Using the spin of an open shell in a 2-RDM bound: 9 electrons in 6 orbitals of the radical O[C]=NS

The radical CH₂NOS (SMILES O[C]=NS). Bond lengths in Å: C–N 1.25. We keep 9 electrons in 6 delocalized ROHF/6-31G* orbitals of the doublet, named by their main parts, and freeze the other 30. Filled in the mean field: 1 = sp(O), 2 = p(O) + π(C–N), 3 = sp(C) − sp(N), 4 = p(O) − π(C–N). Half filled: 5 = sp(C) − p(N). Empty: 6 = π*(C–N).

H = Σ h_pq E_pq + ½ Σ (pq|rs)(E_pq E_rs − δ_qr E_ps), where E_pq = a_p†a_q + b_p†b_q, and a and b annihilate up and down electrons. Our bounds are for this finite model, defined by these rounded integrals, with h_pq = h_qp, (pq|rs) = (qp|rs) = (rs|pq) and all others zero. Repulsion integrals under 15 were replaced by their mean field. All energies are in millihartree.
h11 = −4151, h22 = −3876, h33 = −3441, h44 = −3473, h55 = −3212, h66 = −3207, h13 = 111, h14 = 20, h15 = 60, h23 = 101, h24 = −186, h25 = −23, h26 = 78, h34 = 45, h35 = −56, h45 = −6, h46 = 92, h56 = 2
(11|11) = 848, (11|22) = 568, (11|33) = 238, (11|44) = 340, (11|55) = 320, (11|66) = 331, (22|22) = 554, (22|33) = 303, (22|44) = 387, (22|55) = 364, (22|66) = 402, (33|33) = 593, (33|44) = 456, (33|55) = 385, (33|66) = 441, (44|44) = 471, (44|55) = 364, (44|66) = 447, (55|55) = 550, (55|66) = 462, (66|66) = 523
(12|12) = 51, (13|13) = 17, (14|14) = 21, (23|23) = 18, (24|24) = 122, (26|26) = 66, (34|34) = 31, (35|35) = 78, (36|36) = 33, (46|46) = 113, (56|56) = 35
(11|13) = −82, (11|14) = −20, (11|15) = −50, (11|23) = −52, (11|24) = 180, (11|26) = −74, (11|34) = −22, (11|35) = 40, (11|46) = −101, (22|13) = −34, (22|15) = −17, (22|23) = −37, (22|24) = 116, (22|26) = −35, (22|34) = −18, (22|35) = 28, (22|46) = −77, (33|13) = 38, (33|23) = 41, (33|24) = −92, (33|35) = −85, (33|46) = 101, (44|24) = −43, (44|26) = −22, (44|35) = −35, (44|46) = 59, (55|15) = 24, (55|24) = −31, (55|26) = 61, (55|35) = 76, (55|46) = −41, (66|13) = 15, (66|24) = −54, (66|26) = 45, (66|35) = 15
(12|14) = 31, (12|16) = −20, (13|24) = −35, (13|46) = 21, (15|24) = −16, (15|26) = 17, (23|24) = −34, (23|35) = −16, (23|46) = 27, (24|26) = −42, (24|35) = 24, (24|46) = −68, (26|35) = 32, (26|46) = −32, (35|46) = −66

How cheaply can we narrow the window on the energy E of the lowest doublet, and how much comes from its spin alone? The variational 2-RDM (two-electron reduced density matrix) lower bound, or bootstrap, is a semidefinite program. Its unknowns are the one- and two-body moments (expectation values), and it minimizes ⟨H⟩ under conditions that the true state meets. The moments that it finds, the minimizer, need not be those of any state. They can be taken real, and averaged over spin rotations. For an open shell, averaging over rotations makes the program smaller but the bound weaker. We start with the sum rules ⟨N⟩ = 9, ⟨E_pq N⟩ = 9⟨E_pq⟩ and ⟨S²⟩ = ¾, and with ⟨O†O⟩ ≥ 0 for every O that removes two electrons (the P condition), adds two (Q) or moves one (G). Our plan from the start is to take the state with Sz = S in place of the average over rotations. In the first step we compare that with some cheap conditions, and then we set a target for the gap. At each later step we try further conditions, going on to larger ones, up to a limit, if none gains much. We shortlist them by their results, and from that list keep the cheapest that meets the target, or else the cheapest that gains at least half as much as the best.

For orbital 1, say, α1 = a1†a1, β1 = b1†b1, α1′ = 1 − α1, n1 = E11, q1 = n1 − 1, S1 is its spin, and s1 and d1 project on single and double occupation. A configuration lists the number of electrons in each orbital. The upper bound comes from a trial state, here the lowest doublet eigenvector, at −19223.596. Its main configurations, with their weights rounded down, are 222210 96.4%, 222012 1.3%, 221121 1.0%, 212112 0.25%, 221220 0.19%, 202212 0.18%. Numbers are computed in floating point unless they are called proved. Proved bounds are rounded outwards. Unproved energies and gains can be off by 1 in their last digit, as we round them so that they add up. Working uses the printed numbers, an expectation value given without working uses the unrounded moments, and a 0 may be a small number rounded.

Step 1. P, Q and G give −19224.802, which leaves a gap of 1.206. We show a few of the moments, rounded, in units of 10⁻⁴. We mostly pick ones that differ a lot from the trial state's, or that a test below depends on.
moment | meaning | trial state | minimizer
d6 | π*(C–N) doubly occupied | 197 | 229
q5n6 | excess electrons in orbital 5 times electrons in π*(C–N) | 139 | 142
S2·S4 | spin correlation of orbital 2 and orbital 4 | −21 | −20
S4·S5 | spin correlation of orbital 4 and orbital 5 | 0 | −71
S5·S6 | spin correlation of orbital 5 and π*(C–N) | 0 | 90
E65² | a pair from orbital 5 to π*(C–N) | −4 | −127
E63E54 | electrons from orbital 3 to π*(C–N) and from orbital 4 to orbital 5 | −689 | −913
Against the trial state, the minimizer changes the terms of H that move no electrons by +2.23. Among the others, it saves most on moving two electrons from orbitals 3 and 4 to orbital 5 and π*(C–N) (−0.95), then a pair from orbital 3 to π*(C–N) (−0.63), then a pair from orbital 4 to π*(C–N) (−0.61).

To find the numbered tests, we scan thousands of simple inequalities and equations at the minimizer, and pick a few that it breaks, favouring short ones with a large estimated gain.

(1) X = α2′ + α4′ + β6 − α6 takes integer values, so X(X − 1) ≥ 0.
⟨½X(X − 1)⟩ = ⟨α6 + α2′α4′ − α2′α6 + α2′β6 − α4′α6 + α4′β6 − α6β6⟩ = 285 + 0 − 47 + 38 − 226 + 174 − 229 = −5, which is impossible. The trial state gives 0.6.

(2) The spin of orbital 5 can couple to π*(C–N) only while that holds one electron, and S5·S6 is −¾ in a singlet and ¼ in a triplet. So S5·S6 ≤ ¼ s6.
⟨¼ s6 − S5·S6⟩ = ¼(113) − 90 ≈ −62, which is impossible. The trial state gives 31. Mixing in 62/93 ≈ 67% of the trial state would repair it, so alone it can close at most that much of the gap.

(3) An orbital that is empty or doubly occupied acts as a spin ½ (Anderson's pseudospin), which adding a pair flips. W = ¼[(n5 − 1)(n6 − 1) − (E56² + E65²)] is a product of the pseudospins of orbital 5 and π*(C–N). It is ¼ or −¾ if neither is singly occupied, and otherwise 0. So W ≤ ¼(1 − s5).
⟨¼(1 − s5) − W⟩ = ⟨¼ + ¼ q5 − ¼ s5 − ¼ q5n6 + ½ E65²⟩ = 2500 + ¼(168) − ¼(9824) − ¼(142) + ½(−127) = −13, which is impossible. The trial state gives 45. So alone it can close at most 13/58 ≈ 22% of the gap.

Erdahl's T1 condition is ⟨O†O + OO†⟩ ≥ 0 for any sum O of products of three annihilators. The three-body terms cancel. Braces limit O to some orbitals. We can ask that a few orbitals have a positive reduced density matrix, with only the electron numbers and spins that the other orbitals can complete. Its higher moments are new unknowns, shared with any other condition on those orbitals.
A condition's cost is its number of Lagrange multipliers: one for an equation or inequality, and r(r + 1)/2 for each spin block with r rows, which makes 2034 for P, Q and G. Its least eigenvalue is that of its matrix at the current minimizer, in the moments' units, with a row for each distinct product of operators. Its gain is the rise in the bound when we add it and solve again. A density matrix has a row for each allowed state. Higher moments are chosen to make the least eigenvalue as large as possible, even where kept conditions share them.
Instead of averaging over rotations, we can take the member |ψ⟩ of the multiplet with Sz = S. Its up and down moments are then separate unknowns, the sum rules say that N↑ − 5, N↓ − 4 and S₊ = Σ a_p†b_p annihilate it, and each block has one change in Sz instead of one spin.
To search for good orbitals for a type of condition, we estimate the gains of many choices, solve with up to three of the most promising, and list the best. Other candidates may just take the orbitals of a numbered test. In all we solve with 13 conditions, and list 10.
condition | cost | least eigenvalue | gain
(1) alone | 1 | – | 0.019
(3) alone | 1 | – | 0.019
(2) alone | 1 | – | 0.233
(2) for every choice of orbitals | 30 | – | 0.233
(3) for every choice of orbitals | 30 | – | 0.019
T1 on {4,5,6} | 37 | −28 | 0.075
(1) for every choice of orbitals | 60 | – | 0.019
density matrices of {2,5,6}, {3,5,6} and {4,5,6} | 210 | −13 | 0.785
density matrix of {3,4,5,6} | 297 | −9.0 | 0.853
P, Q and G for Sz = S | 5772 | – | 0.951
Taking Sz = S gains most in this table, but we put a low cap on the others' cost. Adding all of T1 instead would gain 0.604 at a cost of 2695. As planned, we take Sz = S from now on, and the gap falls to 0.255. We set a target of 0.02.

Step 2. The unit is now 10⁻⁵.
moment | meaning | trial state | minimizer
α5 − β5 | spin density of orbital 5 | 98360 | 98258
α6 − β6 | spin density of π*(C–N) | 23 | 113
S3·S5 | spin correlation of orbital 3 and orbital 5 | −1 | −7
S5·S6 | spin correlation of orbital 5 and π*(C–N) | 5 | 68
E53E64 | electrons from orbital 3 to orbital 5 and from orbital 4 to π*(C–N) | 13868 | 14272

T2 is like T1, but for products of a creator followed by two annihilators. The negative eigenvalues of the whole T1 matrix, over spin orbitals, add up to −188 in those units, with most weight on products of the orbitals 456 (26%), 346 (17%), 466 (13%) and 366 (9%). Those of T2 add up to −2594, led by 6†56 (6%), 6†46 (4%), 5†46 (4%) and 4†25 (4%).

(4) In a doublet, the spins of orbitals 3 and 5 are correlated equally along every axis, since 3 S3z S5z − S3·S5 has spin 2, which can't couple ½ to ½.
⟨3 S3z S5z − S3·S5⟩ = ⟨−½ α3′α5 + ½ β3′α5 + ½ α3′β5 + a3†b5†b3a5 − ½ β3′β5⟩ = −½(68) + ½(1583) + ½(6) + 1 − ½(1544) = −10.5, which is impossible.

(5) X = α3′ + β5 − β3′ takes integer values, so X(X − 1) ≥ 0.
⟨½X(X − 1)⟩ = ⟨β3′ − α3′β3′ + α3′β5 − β3′β5⟩ = 1585 − 62 + 6 − 1544 = −15, which is impossible. The trial state gives 2.1.

T2′ extends T2 by letting each of its two squares add its own single annihilators, on any of the same orbitals, to O. Three sets in braces give the orbitals for each of O's three factors. Spin-resolved P, Q and G count only the part of O|ψ⟩ whose spin equals its Sz = M ≥ 0. With O′ = [S₊, O] and O″ = [S₊, O′], its squared norm is ⟨O†O⟩ − ⟨O′†O′⟩/(2M + 2) + ⟨O″†O″⟩/(2(2M + 2)(2M + 3)). The quadrupole sum rules say that all two-body operators of spin 2 have zero expectation in a doublet.
We solve with 16 conditions, and list 11.
condition | cost | least eigenvalue | gain
(5) alone | 1 | – | 0.013
density matrix of {3,5} | 21 | – | 0.015
T1 on {1,2,3} | 92 | 97865 | 0.000
density matrix of {3,4,5} | 100 | – | 0.029
quadrupole sum rules | 120 | – | 0.044
T2 on {3,5}†{3}{2,5} | 176 | −17 | 0.016
T2′ on {3,5} | 216 | −16 | 0.015
T2′ on {3,5}†{3}{2,5} | 362 | −17 | 0.016
spin-resolved P | 786 | 20 | 0.000
spin-resolved Q | 786 | 0 | 0.000
spin-resolved G | 3294 | −3.3 | 0.012
We keep the density matrix of {3,4,5}, and the gap falls to 0.226.

Step 3.
moment | meaning | trial state | minimizer
α5 − β5 | spin density of orbital 5 | 98360 | 98280
α6 − β6 | spin density of π*(C–N) | 23 | 73
S4·S5 | spin correlation of orbital 4 and orbital 5 | −3 | −27
S5·S6 | spin correlation of orbital 5 and π*(C–N) | 5 | 40
E53E64 | electrons from orbital 3 to orbital 5 and from orbital 4 to π*(C–N) | 13868 | 14250

The negative eigenvalues of T1 add up to −142, led by 456 (30%), 346 (19%), 466 (11%) and 256 (8%). Those of T2 add up to −1835, led by 6†56 (5%), 6†46 (5%), 2†46 (5%) and 4†46 (4%).

(6) In a doublet, the spins of orbital 5 and π*(C–N) are correlated equally along every axis, since 3 S5z S6z − S5·S6 has spin 2, which can't couple ½ to ½.
⟨3 S5z S6z − S5·S6⟩ = ⟨½ α5α6 − ½ β5α6 − ½ α5β6 + a5†b6†b5a6 + ½ β5β6⟩ = ½(2654) − ½(754) − ½(2592) + (−32) + ½(725) = −15.5, which is impossible.

We solve with 25 conditions, and list 12. From a long list like this one we also drop some at random, but never the best of all.
condition | cost | least eigenvalue | gain
quadrupole sum rules | 120 | – | 0.017
T2′ on {1,5} | 216 | −0.08 | 0.000
T1 on {2,4}{3,5}{4,6} | 462 | −24 | 0.005
T1 on {2,3,4,6} | 620 | −18 | 0.013
spin-resolved Q | 786 | 0 | 0.000
spin-resolved P | 786 | 20 | 0.000
T2 on {2,4,6}†{6}{2,4,5} | 846 | −13 | 0.017
T1 on {3,5}{4,6}{2,3,4,6} | 1002 | −38 | 0.021
T1 on {2,5,6}{2,3,4,6}{2,3,4,6} | 2090 | −49 | 0.066
T1 on {2,3,4,5,6} | 2660 | −65 | 0.097
T2 on {4,6}†{2,4,6}{3,5,6} | 2822 | −44 | 0.084
spin-resolved G | 3294 | −2.6 | 0.008
We keep T1 on {2,5,6}{2,3,4,6}{2,3,4,6}, and the gap falls to 0.160.

Step 4.
moment | meaning | trial state | minimizer
α5 − β5 | spin density of orbital 5 | 98360 | 98327
α6 − β6 | spin density of π*(C–N) | 23 | 50
S4·S5 | spin correlation of orbital 4 and orbital 5 | −3 | −12
S5·S6 | spin correlation of orbital 5 and π*(C–N) | 5 | 20
E51E62 | electrons from sp(O) to orbital 5 and from orbital 2 to π*(C–N) | −2153 | −2607
Against the trial state, the minimizer changes the terms of H that move no electrons by +0.292. Among the others, it saves most on moving two electrons from sp(O) and orbital 2 to orbital 5 and π*(C–N) (−0.154), then a pair from orbital 4 to π*(C–N) (−0.101), then two electrons from orbitals 3 and 4 to orbital 5 and π*(C–N) (−0.100).

The negative eigenvalues of T1 add up to −58, led by 456 (29%), 346 (17%), 445 (15%) and 256 (11%). Those of T2 add up to −917, led by 6†56 (5%), 6†46 (5%), 4†46 (4%) and 6†45 (4%).

(7) In a doublet, the spins of orbitals 2 and 5 are correlated equally along every axis, since S2·S5 − 3 S2z S5z has spin 2, which can't couple ½ to ½.
⟨S2·S5 − 3 S2z S5z⟩ = ⟨½ α2′α5 − ½ β2′α5 − ½ α2′β5 − a2†b5†b2a5 + ½ β2′β5⟩ = ½(451) − ½(498) − ½(125) − 7 + ½(176) = −5, which is impossible.

We solve with 16 conditions, and list 10.
condition | cost | least eigenvalue | gain
density matrix of {2,4,6} | 100 | – | 0.005
quadrupole sum rules | 120 | – | 0.010
T2′ on {1,5} | 216 | −0.13 | 0.001
spin-resolved P | 786 | 13 | 0.000
spin-resolved Q | 786 | 0 | 0.000
T2′ on {6}†{3,5}{2,4,6} | 854 | −7.6 | 0.003
T2′ on {2,4,6} | 1896 | −1.8 | 0.002
T1 on {2,3,4,5,6} | 2660 | −11 | 0.031
spin-resolved G | 3294 | −1.1 | 0.004
T2′ on {2,4,6}†{2,4,6}{3,5,6} | 7910 | −39 | 0.109
We keep T2′ on {2,4,6}†{2,4,6}{3,5,6}, and the gap falls to 0.051.

Step 5. The unit is now 10⁻⁶.
moment | meaning | trial state | minimizer
q5 | excess electrons in orbital 5 | 16204 | 16411
s5 | orbital 5 singly occupied | 983619 | 983359
α5 − β5 | spin density of orbital 5 | 983605 | 983329
α6 − β6 | spin density of π*(C–N) | 235 | 341
E51E62 | electrons from sp(O) to orbital 5 and from orbital 2 to π*(C–N) | −21535 | −23091

The negative eigenvalues of T1 add up to −247, led by 456 (29%), 256 (20%), 346 (12%) and 445 (9%). Those of T2 add up to −4738, led by 3†46 (5%), 4†26 (4%), 6†56 (4%) and 6†36 (4%).

(8) In a doublet, the spins of sp(O) and π*(C–N) are correlated equally along every axis, since S1·S6 − 3 S1z S6z has spin 2, which can't couple ½ to ½.
⟨S1·S6 − 3 S1z S6z⟩ = ⟨½ α1′α6 − ½ β1′α6 − ½ α1′β6 − a1†b6†b1a6 + ½ β1′β6⟩ = ½(4) − ½(170) − ½(3) − 3 + ½(161) = −7, which is impossible.

We solve with 13 conditions, and list 10.
condition | cost | least eigenvalue | gain
quadrupole sum rules | 120 | – | 0.008
spin-resolved Q | 786 | 0 | 0.000
spin-resolved P | 786 | 123 | 0.000
T2′ on {1,3,5} | 1896 | −4.7 | 0.000
T1 on {2,3,4,5,6} | 2660 | −34 | 0.001
spin-resolved G | 3294 | −4.4 | 0.001
T2 on {2,3,4,6}†{3,4,6}{2,3,4,6} | 7740 | −74 | 0.011
all of T1 | 8610 | −201 | 0.033
T2′ on {2,3,4,6} | 9912 | −108 | 0.012
T2′ on {2,3,4,6}†{2,4,6}{2,3,4,5,6} | 18362 | −147 | 0.025
The last addition has cut the gain of T1 on {2,3,4,5,6} from 0.031 to 0.001. We keep all of T1, and the gap falls to 0.018.

That meets the target. All three spin-resolved conditions and the quadrupole sum rules, in place of our additions, would leave 0.205. Leaving out each addition in turn would lose 0.006, 0.000, 0.021 and 0.033. So T1 on {2,5,6}{2,3,4,6}{2,3,4,6}, the costliest that the target can spare, could now be dropped, which would save 2090 and leave a gap of 0.018. For comparison, P, Q and G for Sz = S would leave 0.052 with all of T1 at a cost of 8610, or 0.000 with all of T2′ at a cost of 109632.

For the conditions that we kept, the Lagrange multipliers write H as a constant plus terms with nonnegative expectation values (a sum-of-squares certificate, too long to print). Rounding them and the trial state, checking in exact arithmetic and rounding the result outwards proves −19223.615 ≤ E ≤ −19223.596.
Evaluating the certificate in the trial state shows where the remaining gap is, rounded so as to add up: 0.002 in Q, 0.006 in G, 0.001 in the density matrix of {3,4,5}, 0.003 in T2′ on {2,4,6}†{2,4,6}{3,5,6} and 0.006 in all of T1. The other conditions have under 0.001 each.